Ground-state bootstrap of a Kerr oscillator with one- and three-photon driving

A bosonic mode a has, with no cut-off on the number of quanta,
  H = a†²a² − 3a†a + (a† + a) − 0.25(a†³ + a³).
Bound its lowest eigenvalue E₀ on both sides.

Bounds, including derived ones, are rounded outwards (lower ones down, upper ones up). Widths and growth factors come from the printed numbers, and keep two significant digits.

Means are taken in a ground state, averaged over complex conjugation, so they are real. The equation of motion is
  [a, H] = 2a†a² − 0.75a†² − 3a + 1
For y(m, n) = ⟨a†ᵐaⁿ⟩, stationarity is the recursion
  2(m − n) y(m + 1, n + 1) + 0.75n y(m + 2, n − 1) − 0.75m y(m − 1, n + 2) + (m − n)(m + n − 4) y(m, n) + 0.75n(n − 1) y(m + 1, n − 2) − n y(m, n − 1) + m y(m − 1, n) − 0.75m(m − 1) y(m − 2, n + 1) + 0.25n(n − 2)(n − 1) y(m, n − 3) − 0.25m(m − 2)(m − 1) y(m − 3, n) = 0
Some of its first cases, as ⟨[O, H]⟩ = 0, are
  O = a: 2⟨a†a²⟩ − 0.75⟨a²⟩ − 3⟨a⟩ + 1 = 0
  O = a²: 4⟨a†a³⟩ − 1.5⟨a†a²⟩ − 4⟨a²⟩ + 0.5⟨a⟩ = 0
  O = a†a²: 2⟨a†²a³⟩ + 0.75⟨a⁴⟩ − 1.5⟨a†a³⟩ − ⟨a†a²⟩ − 2.5⟨a²⟩ + 2⟨a†a⟩ = 0
  O = a³: 6⟨a†a⁴⟩ − 2.25⟨a†²a²⟩ − 3⟨a³⟩ + 3⟨a²⟩ − 4.5⟨a†a⟩ − 1.5 = 0
No operator lowers the ground energy, so ⟨O†[H, O]⟩ ≥ 0:
  O = a: −2⟨a†²a²⟩ + 0.75⟨a³⟩ + 3⟨a†a⟩ − ⟨a⟩ ≥ 0
  O = a†: 2⟨a†²a²⟩ − 0.75⟨a³⟩ + ⟨a†a⟩ + ⟨a⟩ − 3 ≥ 0
  O = a†a: 2.25⟨a³⟩ − ⟨a⟩ ≥ 0
  O = a²: −4⟨a†³a³⟩ + 1.5⟨a†a⁴⟩ + 4⟨a†²a²⟩ + 1.5⟨a³⟩ − 2⟨a†a²⟩ ≥ 0
  O = a†²: 4⟨a†³a³⟩ − 1.5⟨a†a⁴⟩ + 20⟨a†²a²⟩ − 4.5⟨a³⟩ + 2⟨a†a²⟩ + 8⟨a†a⟩ + 4⟨a⟩ − 8 ≥ 0

For a short certificate, H equals −7.2 + v†Gv, where the positive pivots of G's Gaussian elimination show that it is a sum of squares:
  v = (a², a†a, a, a†, 1), G = [0.34, 0, 0.306, −0.25, 0.204; 0, 0.66, −0.265, −0.041, −2.12; 0.306, −0.265, 0.388, −0.204, 1.05; −0.25, −0.041, −0.204, 0.192, −0.009; 0.204, −2.12, 1.05, −0.009, 7.008], pivots ≈ 0.34, 0.66, 0.0062, 0.0023, 0.037
So E₀ ≥ −7.2.

By themselves, squares O†O with O above degree 2 add nothing, since their leading terms can't cancel. They count in the rows that impose both ⟨O†O⟩ ≥ 0 and ⟨O†[H, O]⟩ ≥ 0. The table has the least and greatest ⟨H⟩ that the constraints allow, for all O up to a degree, from exactly checked semidefinite duals. The width between them is relative to 1.12, the best upper bound's gain over the best coherent state, whose energy is about −5.081.

constraints | free moments | lower | upper | width | seconds
squares only | 8 | −6.697 | none | — | 0.02
both, degree 2 | 8 | −6.691 | −0.537 | 5.5 | 0.04
both, degree 3 | 11 | −6.216 | −2.082 | 3.7 | 0.07
both, degree 4 | 14 | −6.20433129 | −5.511 | 0.62 | 0.1
both, degree 5 | 17 | −6.20433097 | −6.20433096 | 8.9×10⁻⁹ | 0.2

A trial state with 70 oscillator states gives E₀ ≤ −6.20433096. With constraints left out at degree 4, each bound's distance from the opposite end of the best interval, [−6.20433097, −6.20433096], grows by the factor in brackets:

restriction | lower | upper
O above degree 2 only annihilates | −6.266 (×1.9×10⁵) | −2.295 (×5.6)
O above degree 2 has at most one creation operator | −6.238 (×1.0×10⁵) | −4.353 (×2.7)
⟨O†[H, O]⟩ ≥ 0 only to degree 3, stationarity kept | −6.2043321 (×3.5) | −5.167 (×1.5)
⟨O†O⟩ only to degree 3 | −6.2076 (×9900) | −3.937 (×3.3)

With ⟨H⟩ at most the trial state's energy, the constraints bound other means, beside uncertified values.

mean of | certified at degree 4 | an optimum with squares only
a†a | [2.33920, 2.33922] | 2.58
a†²a² | [3.84656, 3.84661] | 4.66
a† + a | [−2.27940, −2.27938] | −2.00
a†² + a² | [0.39404, 0.39406] | −0.20

The best coherent state, rounded to a = −0.9 + 1.1i, gives E₀ ≤ −5.048. On the Fock states |1⟩, |2⟩, |3⟩, |5⟩, |6⟩,
  H = [−3, √2, 0, 0, 0; √2, −4, √3, −0.5√15, 0; 0, √3, −3, 0, −0.5√30; 0, −0.5√15, 0, 5, √6; 0, 0, −0.5√30, √6, 12],
and the vector (−0.45, 1, −0.66, 0.2, −0.13) gives E₀ ≤ −6.160. The ratio ⟨a†²a²⟩/⟨a†a⟩² is in [0.7029, 0.7030], so the number distribution is narrower than Poisson's. The variance of a + a† is in [0.8767, 0.8770], below the vacuum's 1.